Ground state of 11 particles with the inverse-cube repulsion 1/r³ on a ring torus

11 identical classical particles lie on the torus (ρ − 2)² + z² = 1 (ρ is the distance from the z axis). Each of the 55 pairs adds v = 1/r³, with r the straight-line distance. Enclose the lowest energy E₀ over all configurations.

Bounds are rounded outwards (lower ones down, upper ones up). Gaps come from the printed bounds.

The tangent in r² at r = 4.45 gives v ≥ 0.02837 − 0.00085959r² (rounded outwards). All points lie in a ball of squared radius 9, so Σ_pairs r² ≤ 1089, and E₀ ≥ 0.62. A regular 11-gon at ρ = 3 has the distances 1.69, 3.244, 4.534, 5.458, 5.939. Unrounded, they give v = 0.207, 0.0293, 0.0107, 0.00615, 0.00477, so E₀ ≤ 2.838.

The best of 600 numerical descents (point group C2), with its particles grouped by place on the meridian, and with distances and energies from the unrounded positions:
particles | ρ | z | azimuths φ (°) | nearest r | Σv within
5 | 2.37 to 2.74 | 0.67 to 0.93 | 0 101 159 224 289 | 2.05 to 2.18 | 0.2691
1 | 3 | 0 | 61 | 2.147 | 0
5 | 2.37 to 2.74 | −0.93 to −0.67 | 21 122 193 258 323 | 2.05 to 2.18 | 0.2691
Pairs between rows add 0.1660 (1 with 2), 1.0570 (1 with 3), 0.1660 (2 with 3). The total, verified and rounded up, gives E₀ ≤ 1.928.

Let K(x, x′) = Σ_m K_m(s, s′) cos m(φ − φ′), s being the place on the meridian. If each K_m is a positive semidefinite form in a few functions of s, then Σ_ij K, with i = j included, is a sum of squares. Subtracting it and sharing the one-body terms among the pairs gives E₀ ≥ 55 min [v − 2K(x, x′) + W(x) + W(x′)] with W = −K(x, x)/10. With functions adapted to the trial configuration above, a semidefinite program picks K at sampled positions, and the minimum is then bounded rigorously on small cells that cover all positions. Its dual, the relaxed optimum, is a pair distribution that no configuration need have. The table gives its (uncertified) particle count and mean z in zones cut midway between the rows above, omitting zones with under 0.01 and merging neighbours whose means nearly coincide. Gaps are relative to 11a|v′(a)| = 3.27, with a = 2.16 the median nearest distance.
functions for m = 0, 1, … | relaxed optimum | lower bound | gap | seconds
3 1 1 | 0.03 at 0.66, 10.94 at ≈0, 0.03 at −0.57 | 1.062 | 26% | 6.6
4 2 2 1 | 1.61 at 0.73, 7.52 at 0.02, 1.87 at −0.71 | 1.499 | 13% | 6.0
6 4 3 2 2 1 | 5.47 at 0.81, 0.09 at −0.19, 5.44 at −0.81 | 1.874 | 1.7% | 7.1
8 7 5 4 3 3 2 1 | 5.5 at 0.83, 0.01 at ≈0, 5.49 at −0.83 | 1.889 | 1.2% | 8.0
10 9 8 7 6 5 4 3 3 2 1 1 | 5.5 at 0.83, 5.5 at −0.83 | 1.892 | 1.1% | 11

A harmonic costs nothing on a thin ring where its own sum vanishes. On the trial's first row of 5, the unrounded angles give Σ_ij cos m(φ − φ′) = 0.37, 0.42, 0.86, 1.79, 9.74, 13.51, 2.29, 1.29, 0.18, 3.1, 15.98 for m = 1 to 11. Of the best kernel's gap of 0.036 (with shares from unrounded values), 24% is the trial's Σ_ij K, led by m = 2 (11%), m = 3 (4%) and m = 4 (3%). Passing from sampled positions to whole cells loses 2%, and the rest is pairs above the minimum.

In all, 1.892 ≤ E₀ ≤ 1.928, a gap of 1.1% against the tangent's 40%.